Pairing of 38 active spin-½ atoms in shells of a 2:1 oblate trap: quasi-spin bounds

The model keeps six levels at ε = 0, 1, 2, 3, 4, 5 (in model units), with room for Ω = 1, 2, 4, 6, 9, 12 time-reversed pairs. All 38 spin-½ atoms are paired (seniority 0). With p_j pairs in level j, and S₊ = Σ S_j₊ creating a pair in any state,
H = 2 p₂ + 4 p₃ + 6 p₄ + 8 p₅ + 10 p₆ − G S₊S₋, G = 0.8.
Bound the lowest energy E in this sector.

Bounds are rounded outwards (lower ones down, upper ones up), and the terms that go into them to the safe side. Gaps come from the printed numbers, unless stated otherwise.

The levels are quasi-spins 1/2, 1, 2, 3, 9/2, 6, with S_j₊S_j₋ = p_j(Ω_j − p_j + 1). The Fermi sea p = (1, 2, 4, 6, 6, 0) gives E ≤ 104 − 0.8·(1·1 + 2·1 + 4·1 + 6·1 + 6·4) = 74.4. The total quasi-spin is ≤ 17, so its Casimir gives S₊S₋ ≤ 19·16 = 304 and E ≥ 104 − 0.8·304 = −139.2. The state φ that attains 304 fills each level to 19/34, and has energy (19/34)·248 − 243.2 ≤ −104.6.

Pair vibrations (RPA). Close the lowest five levels, with 22 pairs and energy 128. Let b = S_j₋/√Ω_j above and S_j₊/√Ω_j below. Then b†b is at most the number of excitations and [b, b†] ≤ 1, so Bogoliubov's sum of squares for true bosons, if stable, still bounds H from below. Give the bosons the coupling 0.04, and bound the other 0.76 of G by the Casimir. The modes solve
1/z + 2/(z − 2) + 4/(z − 4) + 6/(z − 6) + 9/(z − 8) + 12/(10 − z) = 1/0.04.
At z = 8.76 the left side is at most 0.12 + 0.30 + 0.85 + 2.18 + 11.85 + 9.68 < 1/0.04, so this chemical potential is stable, and the roots below that are ≤ 0.04, 2.08, 4.15, 6.25 and 8.76. Their shifts from the closed levels give the zero-point energy, and the three missing pairs count at the chemical potential, so E ≥ 128 − 3·8.76 − (0.04 − 0) − (2.08 − 2) − (4.15 − 4) − (6.25 − 6) − (8.76 − 8) − 0.76·304 ≥ −130.6.

Schur complement. The state φ draws 19 of 34 places without replacement, so its energy variance is (19·15/33)·[2064/34 − (248/34)²] ≤ 64.79. Orthogonal to φ the quasi-spin is ≤ 16, so S₊S₋ ≤ 18·15 and H ≥ 104 − 0.8·270 = −112. With φ's energy rounded down, the lower root of (−104.62 − E)(−112 − E) = 64.79 gives E ≥ −117.2.

Two-level pieces. Write H as a sum of five pieces, each with one step of the spectrum and a share of G, so that E is at least the sum of their minima. With q pairs above level k, a piece is tridiagonal in q, for two quasi-spins that Perron–Frobenius makes maximal.
k | piece | quasi-spins | q | lowest ≥
1 | 2 q − 0.056 S₊S₋ | 1/2, 33/2 | 18 to 19 | 19.46
2 | 2 q − 0.12 S₊S₋ | 3/2, 31/2 | 16 to 19 | −2.46
3 | 2 q − 0.184 S₊S₋ | 7/2, 27/2 | 12 to 19 | −26.64
4 | 2 q − 0.216 S₊S₋ | 13/2, 21/2 | 6 to 19 | −43.30
5 | 2 q − 0.224 S₊S₋ | 11, 6 | 0 to 12 | −55.73
Piece 1 has diagonal (19.816, 22.04) and off-diagonal −0.056·(√285). Shifted by −19.46, its pivots are 0.356, 0.069 > 0.
Piece 2 has diagonal (0.92, 2.92, 5.4, 8.36) and off-diagonal −0.12·(√765, √1008, √741). Shifted by 2.46, its pivots are 3.38, 2.12, 1.02, 0.32 > 0.
Piece 3 has diagonal (−12.616, −12.088, −10.824, −8.824, −6.088, −2.616, 1.592, 6.536) and off-diagonal −0.184·(√1365, √2352, √2925, √3072, √2805, √2160, √1197). Shifted by 26.64, its pivots are 14.0, 11.3, 8.74, 6.49, 4.52, 3.02, 4.04, 23 > 0.
Summing all five, E ≥ −108.67.

Barta. No off-diagonal element of H is positive, so E is at least the least local energy Hψ/ψ of any ψ > 0. With the amplitude Π x_j^p_j on each placement of the 19 pairs, Hψ/ψ = Σ 2ε_j p_j − G[19 + (Σ p_j/x_j)(Σ (Ω_j − p_j) x_j)]. For x = 1, 0.94, 0.882, 0.822, 0.765, 0.708, the five lowest of the 1,800 fillings p and the highest are
(1, 2, 4, 6, 6, 0): 104 − 0.8·(19 + 22.806·10.791) ≥ −108.08
(1, 2, 4, 6, 5, 1): 106 − 0.8·(19 + 22.9105·10.848) ≥ −108.03
(1, 2, 4, 6, 4, 2): 108 − 0.8·(19 + 23.0157·10.905) ≥ −107.99
(1, 2, 4, 6, 3, 3): 110 − 0.8·(19 + 23.121·10.962) ≥ −107.97
(1, 2, 4, 6, 2, 4): 112 − 0.8·(19 + 23.2262·11.019) ≥ −107.95
(0, 0, 2, 6, 9, 2): 136 − 0.8·(19 + 24.1565·11.724) ≥ −105.77
So E ≥ −108.08.

The projected BCS state (S₁₊ + 0.93 S₂₊ + 0.87 S₃₊ + 0.81 S₄₊ + 0.75 S₅₊ + 0.7 S₆₊)¹⁹|0⟩/19! has a squared norm of about 112649, the t¹⁹ coefficient of (1 + t) (1 + 0.8649 t)² (1 + 0.7569 t)⁴ (1 + 0.6561 t)⁶ (1 + 0.5625 t)⁹ (1 + 0.49 t)¹². It has ⟨p⟩ ≈ 0.684, 1.30, 2.48, 3.51, 4.91, 6.12 and, from unrounded values, Σ 2ε_j⟨p_j⟩ ≤ 134.0211 and ⟨S₊S₋⟩ ≥ 301.22, so E ≤ 134.0211 − 0.8·301.22 ≤ −106.954. Barta's least and greatest local energies Hψ/ψ for a converged ψ > 0 (1,800 components, 50 ms) give −106.957 ≤ E ≤ −106.956, with ⟨p⟩ ≈ 0.686, 1.31, 2.48, 3.50, 4.92, 6.10. That upper bound is a gain of 181.356 on the sea, of which this projected state misses 0.0011%.

The column G = 0.8 gives the gap from each lower bound above to −106.956, as a share of that gain. The other two use their own gains, and retuned, unrounded bounds.
method | G = 0.2 | G = 0.8 | G = 3.2 | time
Casimir | 95% | 18% | 4.1% | <1 ms
bosons | 63% | 13% | 3.1% | 0.1 s
Schur | 78% | 5.6% | 0.033% | <1 ms
two-level pieces | 14% | 0.95% | 0.055% | 0.1 s
Barta | 10% | 0.62% | 0.034% | 50 ms